Quantum bond vibrations in an acyclic C₁₃H₁₅ skeleton

In a Su–Schrieffer–Heeger model without Coulomb terms, 13 π electrons in all, each of spin ½, move on 13 carbon atoms, bonded along 1–2–3–4–5–6–7, 2–13, 3–11–12, 4–9–10, 5–8. The one-electron matrix h has −t on each of the 12 bonds, and each t is the coordinate of its own untruncated oscillator, with the potential (t − 1)²/κ and the quantum ω. In units of an unstrained bond's hopping, κ = 0.6 and ω = 0.1. Enclose the ground energy E, counted from the free oscillators' zero-point energy.

Bounds are rounded outwards (lower ones down, upper ones up), and both terms of a bond's energy are rounded so as to lower it. The tables' gaps come from the printed numbers.

At t = 1, det(x + h) = x(x¹² − 12x¹⁰ + 51x⁸ − 96x⁶ + 81x⁴ − 26x² + 2). The occupied Hückel levels are −2.282, −1.774, −1.309, −1.157, −0.696, −0.332, 0, the last singly, which before rounding give −15.098. A Lewis structure that doubles 2–13, 3–4, 5–8, 6–7, 9–10, 11–12, at t = 1.6, gives E ≤ −6·2.6 = −15.6.

At any geometry the electrons' energy is at least −tr|X|, with X = h − μ, and tr|X| ≤ tr(A + XA⁻¹X)/2 for every matrix A > 0. That is quadratic in the t's, so H lies above a set of softened harmonic oscillators. For μ = 0 and a diagonal A, each atom adds −A/2. A bond gains −ct², with c the mean of 1/A on its two atoms, and its ground energy is −c/(1 − κc) + (ω/2)(√(1 − κc) − 1).
A = 2, as in McClelland's bound, gives E ≥ −13·1 − 12(0.7143 + 0.0082) = −21.67. Better, take A = 1.5 on the six atoms with one bond, 2.1 on the three atoms with two bonds and 2.4 on the four atoms with three bonds:
three bonds of type 1–2: c = 4/7, 1 − κc = 23/35, energy −0.8696 − 0.0095
three bonds of type 1–3: c = 13/24, 1 − κc = 27/40, energy −0.8025 − 0.009
three bonds of type 2–3: c = 25/56, 1 − κc = 41/56, energy −0.6098 − 0.0073
three bonds of type 3–3: c = 5/12, 1 − κc = 3/4, energy −0.5556 − 0.0067
So E ≥ −(6·1.5 + 3·2.1 + 4·2.4)/2 − 3·0.8791 − 3·0.8115 − 3·0.6171 − 3·0.5623 = −21.06.

From above, relaxing the bonds to t = 1 + κp, with p the bond order, moves the levels to −3.02, −2.38, −1.89, −1.71, −1.16, −0.61, 0, at an elastic cost of 3.241. From the unrounded levels, that determinant gives E ≤ −18.281, and mixing in states with one phonon and one electron–hole pair gives E ≤ −18.312 (30 ms). The tables give upper minus lower bound relative to the upper bound's gain over Hückel, here 3.214. The choice A = |X|, with μ at the Fermi level, makes the inequality exact at one geometry, but here μ lies on the half-filled level, so |X| is singular. The first two rows are worked above, and the last bound is a separate certificate with a full matrix A.
A | E ≥ | gap
a number | −21.67 | 104%
by number of bonds | −21.06 | 86%
optimized (50 ms) | −18.635 | 10%

The optimized A leaves frequencies of 0.12, 0.64, 0.67, 0.68, 0.72, 0.74, 0.75, 0.81, 0.83, 0.84, 0.86, 0.86 times ω. Against the determinant it loses 0.354, 51% of that in the potential's minimum and 49% in zero-point energy, while the phonon admixture gains 0.031. Uncertified:
bonds | relaxed t | mean t in the lower bound
1–2, 2–13 | 1.40 | 1.39
2–3 | 1.20 | 1.20
3–4 | 1.45 | 1.43
3–11 | 1.24 | 1.24
4–5 | 1.22 | 1.22
4–9 | 1.23 | 1.23
5–6 | 1.20 | 1.21
5–8 | 1.52 | 1.51
6–7 | 1.56 | 1.56
9–10, 11–12 | 1.55 | 1.54

one change | range of relaxed t | E ≥, optimized A | E ≤ | gap
ω = 0.03 | as above | −18.511 | −18.290 | 6.9%
ω = 0.3 | as above | −18.970 | −18.366 | 18%
ω = 0.5 | as above | −19.281 | −18.412 | 26%
ω = 1 | as above | −19.994 | −18.506 | 44%
κ = 0.1 | 1.04 to 1.09 | −15.709 | −15.626 | 16%
κ = 0.2 | 1.07 to 1.18 | −16.293 | −16.158 | 13%
κ = 0.3 | 1.11 to 1.28 | −16.877 | −16.692 | 12%
κ = 1.2 | 1.35 to 2.15 | −22.211 | −21.617 | 9.1%
κ = 1.5 | 1.40 to 2.44 | −24.025 | −23.298 | 8.9%